An image state above a dielectric film in a pressing field

A film of thickness d = 2 and permittivity 11/9 lies on a metal, so v = 0.025/z + 0.2475Σ (−0.1)ⁿ⁻¹/(z + 2n) over n ≥ 1. In atomic units H = −½ d²/dz² + V on the continuum z > 0, with a hard wall at 0 and V = −v + 0.0002z. Enclose E, the second level.

Bounds are rounded outwards (lower ones down, upper ones up), and coefficients so as to raise the parabola. Gaps and percentages come from the printed numbers.

Near 0, v ≈ 0.025/z + 0.1179, and far out v ≈ 0.25/z − (9/22)/z². Since V ≥ −0.25/z, the Coulomb level with one node, n = 2, gives E ≥ −0.25²/(2·2²) = −1/128. V is concave in z², so it lies below the parabola −0.00864 + 0.000007497z² that touches at z = 30. Its frequency is ω = √0.000014994, so E ≤ −0.00864 + 3.5ω ≤ 0.00492.

Some values, each from the unrounded v:
z | z·v | V | parabola
0.7 | 0.0857 | −0.122 | −0.00864
2 | 0.141 | −0.0701 | −0.00861
6 | 0.197 | −0.0316 | −0.00837
10 | 0.215 | −0.0195 | −0.00789
20 | 0.231 | −0.00756 | −0.00564
40 | 0.240 | 0.00200 | 0.00336
60 | 0.243 | 0.00794 | 0.0183
100 | 0.246 | 0.0175 | 0.0663

Temple's E ≥ ⟨H⟩ − variance/(ρ − ⟨H⟩) needs a floor ρ under all but two levels. Counting nodes in a staircase below V gives ρ = 0.0065.

Lehmann's and Ritz's bounds from z (1 + (α − 0.025)z)exp(−αz), with a geometric sequence of α chosen afresh in each row. The moments (uncertified) are Ritz's, and the variance is that of the mixture with the highest Temple bound. Gaps are relative to the last ⟨v⟩.
functions | first α | ratio | ⟨z⟩ | ⟨v⟩ | variance | lower | upper | gap/⟨v⟩ | seconds, given the α
2 | 0.12 | 1.5 | 26.8 | 0.0119 | 1.4e-6 | −0.00014 | 0.00009 | 0.018 | 0.02
3 | 0.12 | 1.2 | 24.6 | 0.0132 | 9.7e-7 | −0.00014 | −0.00001 | 0.010 | 0.02
4 | 0.08 | 1.5 | 24.8 | 0.0129 | 9.6e-7 | −0.000107 | −0.000023 | 0.0065 | 0.02
6 | 0.1 | 1.3 | 24.6 | 0.0130 | 1.3e-7 | −0.0000404 | −0.0000358 | 3.5e-4 | 0.03
9 | 0.1 | 1.2 | 24.6 | 0.0130 | 1.4e-9 | −0.00003765 | −0.00003743 | 1.7e-5 | 0.04
13 | 0.09 | 1.2 | 24.6 | 0.0130 | 9.5e-12 | −0.0000374435 | −0.0000374421 | 1.1e-7 | 0.06

So −0.0000374435 ≤ E ≤ −0.0000374421. Half of the variance comes from z < 26 with two functions, and from z < 18 with 13. Relative to ⟨v⟩, the earlier lower bound falls short of the best upper one by 60% (Coulomb).

Varying d:
d | parabola | lower | upper
0.7 | 0.00464 | −0.001661 | −0.001660
1.4 | 0.00479 | −0.000665 | −0.000664
2 | 0.00492 | −0.000038 | −0.000037
2.8 | 0.00507 | 0.000620 | 0.000621
5.6 | 0.005543 | 0.002145 | 0.002146